H₇⁶⁺ as a centred hexagon: a lower bound from the local energy, built term by term

An electron moves around these fixed nuclei, with positions (x, y, z) in bohr:
  1: charge 1 at (0, 0, 0)
  2: charge 1 at (2.8, 0, 0)
  3: charge 1 at (1.4, 2.42, 0)
  4: charge 1 at (−1.4, 2.42, 0)
  5: charge 1 at (−2.8, 0, 0)
  6: charge 1 at (−1.4, −2.42, 0)
  7: charge 1 at (1.4, −2.42, 0)
E is the ground-state energy. In atomic units, without the constant repulsion between the nuclei, H = −∇²/2 + V, where V is the sum over the nuclei of −(charge)/(distance from the nucleus). Write Δ for ∇².
A variational calculation with many Gaussians gives E ≈ −2.6729 (computed). The task is to prove a lower bound without a basis set.

Terms that are alike share a coefficient, and are written as sums:
  Σ is over all the nuclei
  Σ_A is over nucleus 1
  Σ_B is over nuclei 2, 3, 4, 5, 6 and 7
  Σ_K is over the pairs (1, 2), (1, 3), (1, 4), (1, 5), (1, 6) and (1, 7), 2.8 apart
  Σ_L is over the pairs (2, 3), (2, 7), (3, 4), (4, 5), (5, 6) and (6, 7), 2.8 apart
Inside a sum, a is the electron's distance from the first nucleus and b from the second. So |∇a| = 1 and Δa = 2/a, and c = ∇a·∇b is the cosine of the angle between the directions to the two nuclei. Also r² = x² + y² + z².

The local energy of φ = exp(−S) is
  W = Hφ/φ = V + ΔS/2 − |∇S|²/2.
For any state ψ, integration by parts gives ⟨ψ|H − W|ψ⟩ = ∫|∇ψ − ψ∇φ/φ|²/2 ≥ 0, so E ≥ inf W (Barta's inequality). Here S must be finite inside the region. It may have cusps, but no kink across a surface, which would add a delta function to W. W is concave in the coefficients of S, so optimizing them is a convex problem with one constraint for each configuration, and only a few constraints are active. Adding a multiple of f to S changes W at the rate Δf/2 − ∇S·∇f. It can raise the best bound by at most its coefficient times the sum of these rates, weighted by the active constraints' Lagrange multipliers. Limits are for ε → 0⁺. Where W diverges, the constraint is that its leading coefficient is not negative, and the rates are those of that coefficient. The rates use the printed coefficients. Multipliers and optimized values are only computed. The multipliers add up to 1, apart from those where W diverges, and negligible ones are left out. “Proved” means that W ≥ the bound was verified for all configurations by interval arithmetic on boxes, with 1/r as a coordinate far away, and with each pole bounded through its coefficient. Proved bounds are rounded down, and the gaps and their percentages come from the bounds and E as printed.

Start with S = α Σ_A(a) + β Σ_B(a), a product of orbitals on all the nuclei. W's poles at the nuclei must not be negative, so α ≥ 1 and β ≥ 1. But far away all the ∇a are parallel, so |∇S|² tends to at least 49, and the best bound is only −49/2. S needs each cusp only near its own nucleus.

Each new term comes from a scan of simple ones, with additive constants sized from the variational calculation. Every candidate in turn is added, with all the coefficients roughly optimized, and one is picked by how close its bound comes to the computed E, with a penalty for a long formula. The other candidates shown are sampled afterwards, favouring those that gain, but leaving out any that beat it or nearly tie. Pairs of the candidates shown are tried too, though some may be skipped. A pair is kept only if it looks clearly better than those tried that include the term picked and have no tiny coefficient. The search also tries dropping a term that it added earlier. These tries are reported only when they are adopted.

Round 1. About 110 candidates are tried for a term γf, including these:
  f = ln(2 Σ_A(exp(−1.2a)) + Σ_B(exp(−1.2a))).
  f = Σ_A(ln(3 + a)), Δf = Σ_A(2/(a(3 + a)) − 1/(3 + a)²).
  f = Σ_K((a − b)⁴), Δf = Σ_K(8(a − b)³/a − 8(a − b)³/b + 24(1 − c)(a − b)²).
  f = ln(Σ(1/(10 + a²))), for which, with m for the sum, ∇m = Σ((−2a/(10 + a²)²)∇a), Δm = Σ(8a²/(10 + a²)³ − 6/(10 + a²)²) and Δf = Δm/m − |∇m|²/m².
  f = Σ_L(1/(a + b)), Δf = Σ_L(−2/(a(a + b)²) − 2/(b(a + b)²) + 4(1 + c)/(a + b)³).
With all the coefficients optimized again:
  f | best γ | bound
  ln(2 Σ_A(exp(−1.2a)) + Σ_B(exp(−1.2a))) | −0.88 | −2.76
  Σ_A(ln(3 + a)) | 27 | −3.47
  Σ_K((a − b)⁴) | −0.0053 | −4.00
  ln(Σ(1/(10 + a²))) | no gain (meaning under about 1% of what is left to gain)
  Σ_L(1/(a + b)) | −8.7 | −3.69
Keep ln(2 Σ_A(exp(−1.2a)) + Σ_B(exp(−1.2a))), so that S = α Σ_A(a) + β Σ_B(a) + γ ln(2 Σ_A(exp(−1.2a)) + Σ_B(exp(−1.2a))).
With γ = −0.88, β = 0.135 and α = 0.045, E ≥ −2.761 is proved, which leaves a gap of 0.088 to the computed E.
At the optimum, the active constraints are:
  (1) (0, 1.3, 0.3), 1.3 from nucleus 1: multiplier 0.85
  (2) (1.7, 2.94, 0), 0.60 from nucleus 3: multiplier 0.15
  (3) (ε, 0, 0), on nucleus 1: εW → α − 1.09γ − 1 (to three digits), multiplier 0.2

Round 2. About 100 candidates are tried for a term δf, including these:
  f = ln(Σ(exp(−0.5a))), for which, with m for the sum, ∇m = Σ((−0.5 exp(−0.5a))∇a), Δm = Σ((0.25 − 1/a) exp(−0.5a)) and Δf = Δm/m − |∇m|²/m².
  f = Σ_L(ab/(0.3 + a + b)), Δf = Σ_L(2a/(b(0.3 + a + b)) + 2b/(a(0.3 + a + b)) + 2c/(0.3 + a + b) − 2a(2 + c)/(0.3 + a + b)² − 2b(2 + c)/(0.3 + a + b)² + 4ab(1 + c)/(0.3 + a + b)³).
  f = ln(Σ(exp(−2a))), for which, with m for the sum, ∇m = Σ((−2 exp(−2a))∇a), Δm = Σ((4 − 4/a) exp(−2a)) and Δf = Δm/m − |∇m|²/m².
  f = Σ_K(b/(0.3 + a)), Δf = Σ_K(2/(b(0.3 + a)) − 2b/(a(0.3 + a)²) − 2c/(0.3 + a)² + 2b/(0.3 + a)³).
With all the coefficients optimized again:
  f | rates at (1), (2), (3) | weighted sum | best δ | bound
  ln(Σ(exp(−0.5a))) | −0.043, 0.33, −0.20 | −0.027 | −0.82 | −2.745
  Σ_L(ab/(0.3 + a + b)) | 0.487, −2.93, 0 | −0.026 | no gain
  ln(Σ(exp(−2a))) | 0.97, 0.22, −2.0 | 0.46 | 0.12 | −2.721
  Σ_K(b/(0.3 + a)) | 4.0, 1.0, −190 | −34 | −0.0011 | −2.750
Keep ln(Σ(exp(−2a))), so that S = α Σ_A(a) + β Σ_B(a) + γ ln(2 Σ_A(exp(−1.2a)) + Σ_B(exp(−1.2a))) + δ ln(Σ(exp(−2a))).
With δ = 0.12, γ = −1.1, β = 0.12 and α = 0.04, E ≥ −2.723 is proved, which leaves a gap of 0.050.
At the optimum, the active constraints are:
  (1) (0, 0.6, 0.8), 1.0 from nucleus 1: multiplier 0.82
  (2) (0.83, 1.44, 0), 1.1 from nucleus 3: multiplier 0.1
  (3) (1.58, 2.74, 0), 0.37 from nucleus 3: multiplier 0.08
  (4) (ε, 0, 0), on nucleus 1: εW → α − 1.09γ − 1.96δ − 1 (to three digits), multiplier 0.14

Round 3. About 90 candidates are tried for a term ηf, including these:
  f = z²/(2 + r²)², Δf = 2/(2 + r²)² − 28z²/(2 + r²)³ + 24r²z²/(2 + r²)⁴.
  f = z²/(0.5 + r²)², Δf = 2/(0.5 + r²)² − 28z²/(0.5 + r²)³ + 24r²z²/(0.5 + r²)⁴.
  f = Σ_L(1/(a + b)).
  f = Σ_K((a − b)²/(a + b)²), Δf = Σ_K(4(a − b)/(a(a + b)²) − 4(a − b)/(b(a + b)²) + 4(1 − c)/(a + b)² − 4(a − b)²/(a(a + b)³) − 4(a − b)²/(b(a + b)³) + 12(1 + c)(a − b)²/(a + b)⁴).
With all the coefficients optimized again:
  f | rates at (1), (2), (3), (4) | weighted sum | best η | bound
  z²/(2 + r²)² | −0.19, 0.044, 0.0069, 0 | −0.15 | −0.058 | −2.716
  z²/(0.5 + r²)² | −0.55, 0.094, 0.0091, 0 | −0.44 | −0.011 | −2.718
  Σ_L(1/(a + b)) | 0.060, −0.15, 0.22, 0 | 0.052 | 0.15 | −2.717
  Σ_K((a − b)²/(a + b)²) | 1.55, 0.652, −0.165, −8.58 | 0.12 | no gain
Keep z²/(2 + r²)², so that S = α Σ_A(a) + β Σ_B(a) + γ ln(2 Σ_A(exp(−1.2a)) + Σ_B(exp(−1.2a))) + δ ln(Σ(exp(−2a))) + ηz²/(2 + r²)².
With η = −0.06, δ = 0.13, γ = −1.14, β = 0.125 and α = 0.018, E ≥ −2.718 is proved, which leaves a gap of 0.045.
The search went further, but those steps are left out, as each gained little or was not proved.

In all, S = 0.018 Σ_A(a) + 0.125 Σ_B(a) − 1.14 ln(2 Σ_A(exp(−1.2a)) + Σ_B(exp(−1.2a))) + 0.13 ln(Σ(exp(−2a))) − 0.06z²/(2 + r²)²
gives E ≥ −2.718. The gap is 1.7% of the binding energy, −E.